Nucleation of superconductivity in a film in a reversing magnetic field

The linearized Ginzburg–Landau operator H = −∂²/∂x² + (−i∂/∂y − A(x))² + V(x) acts in the continuum strip, with ∂ψ/∂x = 0 at x = 0 and ∂ψ/∂x = 0 at x = 1.5. The field B = A′ is 1 for 0 < x < 1 and −0.5 for 1 < x < 1.5, and A(0) = 0. V is −0.5 for 1 < x < 1.5, and otherwise 0. Enclose E, the bottom of the spectrum.

Bounds are rounded outwards (lower ones down, upper ones up), and the least values of G and the parabolas' minima are rounded down. Gaps come from the printed numbers.

Here A = x and −½x + 1.5 in turn. For ψ = e^(iky)f(x), the potential for f is (A − k)² + V, with lowest level E(k).

From above, take f = 55 + 12x − 4x² on 0 < x < 1.5.
x | ∫f² | ∫f′² | ∫Af² | ∫A²f²
0 to 1 | 53483/15 | 208/3 | 55859/30 | 132869/105
1 to 1.5 | 60803/30 | 8/3 | 425303/240 | 5241461/3360
The best k is ⟨A⟩ ≈ 0.64983, with energy 0.0129 + 0.5052 − 0.4223 − 0.1812 (the last from V), so E ≤ −0.085.

At k = 0.7, for any continuous F, expanding ∫(f′ + Ff)² ≥ 0 bounds E(k) by the least of G = F′ − F² + (A − 0.7)² + V.
x | F | G | least
0 to 0.25 | −0.32x | 0.17 − 1.4x + 0.8976x² | −0.124
0.25 to 0.5 | −0.04 − 0.16x | 0.3284 − 1.4128x + 0.9744x² | −0.135
0.5 to 0.75 | −0.06 − 0.12x | 0.3664 − 1.4144x + 0.9856x² | −0.142
0.75 to 1 | −0.06 − 0.12x | 0.3664 − 1.4144x + 0.9856x² | −0.140
1 to 1.25 | −0.5 + 0.32x | 0.21 − 0.48x + 0.1476x² | −0.160
1.25 to 1.5 | −0.55 + 0.36x | 0.1975 − 0.404x + 0.1204x² | −0.138
The boundary terms have the right sign, as F(0) = 0 ≥ 0 and F(1.5) = −0.01 ≤ 0, so E(0.7) ≥ −0.160, against an uncertified estimate of −0.090.

A ranges from 0 to 1, and beyond those k the potential only rises. In between, E(k) − k² is a minimum of functions linear in k, so it's concave and lies above its chords. Fine step potentials bound E(k) at each node:
k | E(k) ≥ | parabola below E back to the last node (rounded) | its minimum
0 | 0.307 | – | –
0.6 | −0.090 | k² − 1.2617k + 0.3070 | −0.090 at 0.6
1 | 0.019 | k² − 1.3275k + 0.3465 | −0.095 at 0.66
The weakest stretch, 0.6 to 1, gives E ≥ −0.095.

Finite elements at k = 0.655 give E ≤ −0.092110. Adding nodes where the bound is weakest, with each E(k) bounded to five places:
nodes | weakest k | lower | gap/max abs(B) | seconds
2 | 0.64 | −0.108 | 0.016 | 0.04
4 | 0.65 | −0.09231 | 2.0e-4 | 0.06
5 | 0.66 | −0.092160 | 5.0e-5 | 0.07
With 5 nodes, the parabolas stay above the unrounded upper bound outside [0.6, 0.7], so any minimizing k lies there.

At k = 0.655, ⟨x⟩ ≈ 0.80, ⟨(A − k)²⟩ ≈ 0.0830 and E″ ≈ 1.9, and the regions hold 0.6196 and 0.3804 of the state (uncertified).